A spin-1 Coulomb problem with Rashba coupling, in a Zeeman field

In effective atomic units, H = ½p² + (S_xp_y − S_yp_x) − ½S_z − 1/r, with spin-1 matrices S. Enclose E, the lowest level with J_z = L_z + S_z = 0, in the 2D continuum.

Bounds, including intermediate ones, are rounded outwards (lower ones down, upper ones up), and each ε up to which W ≥ 0 is proved is rounded down. Gaps and percentages come from the printed numbers.

Without the attraction, H₀ has the lowest band ½p² − √(p_y² + p_x² + 0.5²). At its minimum the spin makes an angle with the field whose cosine is 0.5, and the energy is E₀ = −1²/2 − 0.5²/2 = −0.625.

Absorbing the coupling into a matrix gauge field costs at most (1 + 1)/2, so the diamagnetic inequality gives E ≥ −2 − 1 − 0.5 = −3.5. Giving 0.33p² to the attraction puts its lowest level in this sector, n = 1/2, at −2/0.66. Then the band of H₀ − 0.33p² starts at −1²/0.68 − 0.34·0.5²/2 ≥ −1.514. Together, E ≥ −4.545. From above, the trial function e^(−λr) with n, m, spin = 1/2, 0, 0 has ⟨H⟩ = 0.5λ² − 2λ, and λ = 2 gives E ≤ −2.

To prove E ≥ ε, show that H − ε has no negative eigenvalue. For a share t of the kinetic energy, write H − ε = [t(p² + λ²)/2 − 1/r] + W. The bracket is diagonal in the Sturmians, which are Coulomb functions with the common exponent λ and ⟨1/r⟩ = 1. Its entries are tλn − 1, with n = radial nodes + |m| + ½, so only the first few are negative. If W ≥ 0, then W ≥ WP(PWP)⁻¹PW for any projector P (Aronszajn), and with P on a few Sturmians that leaves a finite matrix. For one function φ, with w = ⟨s, Wφ⟩ on each Sturmian s, the determinant changes sign, so that one negative eigenvalue is lifted, if ⟨φ, Wφ⟩ + Σw²/(tλn − 1) < 0. Sturmians left out of a table have w = 0.

Take t = 0.58, λ = 2.5 and ε = −3.06. Then the band of H₀ − 0.29p² starts at −1²/0.84 − 0.42·0.5²/2 ≥ −1.24298. That is at least ε + tλ²/2 = −1.2475, so W ≥ 0. For the single Sturmian φ with n, m, spin = 1/2, 0, 0, which S_z annihilates,
  Wφ = [0.525/r − 0.065 + (S_xp_y − S_yp_x)]φ.
The table has each operator's element between s and φ at λ = 1. By scaling, w is their sum with the weights −0.065/2.5 = −0.026 and 1, plus 0.525 for s = φ.
s (n, m, spin) | overlap | S_xp_y − S_yp_x | w | tλn − 1 | w²/(tλn − 1)
1/2, 0, 0 | 1/2 | 0 | 0.5120 | −0.275 | −0.9533
3/2, 0, 0 | −1/2 | 0 | 0.01300 | 1.175 | 1.4e-4
3/2, 1, −1 | 0 | 1/2 | 0.5000 | 1.175 | 0.2128
3/2, −1, +1 | 0 | −1/2 | −0.5000 | 1.175 | 0.2128
The last column and ⟨φ, Wφ⟩ = 0.5120 add up to −0.016 < 0. That lifts the bracket's only negative entry, so E ≥ −3.06.

A mixture φ = Σ c·s does better, at t = 0.55, λ = 2.5 and ε = −2.92. Then the band of H₀ − 0.275p² starts at −1²/0.9 − 0.45·0.5²/2 ≥ −1.16737. That covers ε + tλ²/2 = −1.20125. With ⟨X⟩ for ⟨s, Xφ⟩ at λ = 2.5,
  w = ⟨s, Wφ⟩ = 1.125·n·c − 0.205⟨1⟩ + ⟨S_xp_y − S_yp_x⟩ − 0.5⟨S_z⟩.
s (n, m, spin) | c | ⟨1⟩ | ⟨S_xp_y − S_yp_x⟩ | ⟨S_z⟩ | w | tλn − 1 | w²/(tλn − 1)
1/2, 0, 0 | 6 | 1.2000 | −1.0000 | 0 | 2.1290 | −0.3125 | −14.504
3/2, 0, 0 | 0 | −1.2000 | 0 | 0 | 0.24600 | 1.0625 | 0.0570
3/2, 1, −1 | −1 | −0.60000 | 3.0000 | 0.60000 | 1.1355 | 1.0625 | 1.2135
3/2, −1, +1 | 1 | 0.60000 | −3.0000 | 0.60000 | −1.7355 | 1.0625 | 2.8348
5/2, 0, 0 | 0 | 0 | 1.0000 | 0 | 1.0000 | 2.4375 | 0.41026
5/2, 1, −1 | 0 | 0.34641 | 0 | −0.34641 | 0.10219 | 2.4375 | 0.00428
5/2, −1, +1 | 0 | −0.34641 | 0 | −0.34641 | 0.24422 | 2.4375 | 0.0245
Here Σ cw = 9.903 and the last column sums to −9.960. Their total is negative, so E ≥ −2.92.

Now P takes all Sturmians with n ≤ N. The upper bound is Rayleigh–Ritz's in the same shells, with its own λ, and both are checked in interval arithmetic.
N | functions | λ | t | lower | upper | gap/binding | seconds, given λ
1/2 | 1 | 2.4 | 0.6 | −3.05 | −2.00 | 0.46 | 0.009
3/2 | 4 | 2.5 | 0.55 | −2.909 | −2.861 | 0.021 | 0.009
5/2 | 7 | 2.5 | 0.55 | −2.89715 | −2.8937 | 0.0015 | 0.009
9/2 | 13 | 2.5 | 0.55 | −2.8964103 | −2.8963993 | 4.8e-6 | 0.009
13/2 | 19 | 2.5 | 0.55 | −2.896407795 | −2.896407763 | 1.4e-8 | 0.009
The binding energy obeys 2.271407763 ≤ E₀ − E ≤ 2.271407795, and relative gaps use its lower end. The earlier lower bounds fall short of the best upper one by 27% (diamagnetic inequality), 73% (shared kinetic energy), 7.2% (one-function projection) and 1.0% (mixture).

Perturbation theory from −2 adds −1 (|m| = 1) at second order. Its total, −3.000, is below the best lower bound by 4.6% of the binding energy.

At N = 5/2 and λ = 2.5, a small t leaves more Sturmians with tλn < 1, and a large t makes W ≥ 0 fail sooner:
t | 1/(tλ) | W ≥ 0 is proved up to ε = | lower
0.06 | 6.67 | −0.837 | none found
0.1 | 4.00 | −0.981 | none found
0.3 | 1.33 | −1.740 | −2.9035
0.55 | 0.727 | −2.887 | −2.89715
0.77 | 0.519 | −4.609 | −4.61

The best Ritz function's moments (uncertified), with the first trial's in brackets, are ⟨1/r⟩ ≈ 4.12 (4.00), ⟨r⟩ ≈ 0.479 (0.500), ⟨S_xp_y − S_yp_x⟩ ≈ −1.62 (0) and ⟨S_z⟩ ≈ 0.0549 (0). The weights of abs(m) = 0 and 1 are 0.7976 and 0.2024.

Other levels, bounded the same way:
sector | level | lower | upper | level − E ≥ | ≤
J_z = 1 | 1 | −2.9539 | −2.9538 | −0.0575 | −0.0573
J_z = 2 | 1 | −1.1632 | −1.1631 | 1.7332 | 1.7334
J_z = −1 | 1 | −2.1576 | −2.1575 | 0.7388 | 0.7390

The sector's lowest level of H + gS_z is concave in g, and its slope is the mean ⟨S_z⟩. So the chords between lower bounds at ±g and E ≤ −2.896407763 enclose that mean.
g | lower at g | lower at −g | mean ≥ | ≤
0.1 | −2.891488672 | −2.902481706 | 0.049 | 0.061
0.01 | −2.895864478 | −2.896962654 | 0.0543 | 0.0555
0.002 | −2.896298209 | −2.896517843 | 0.05477 | 0.05504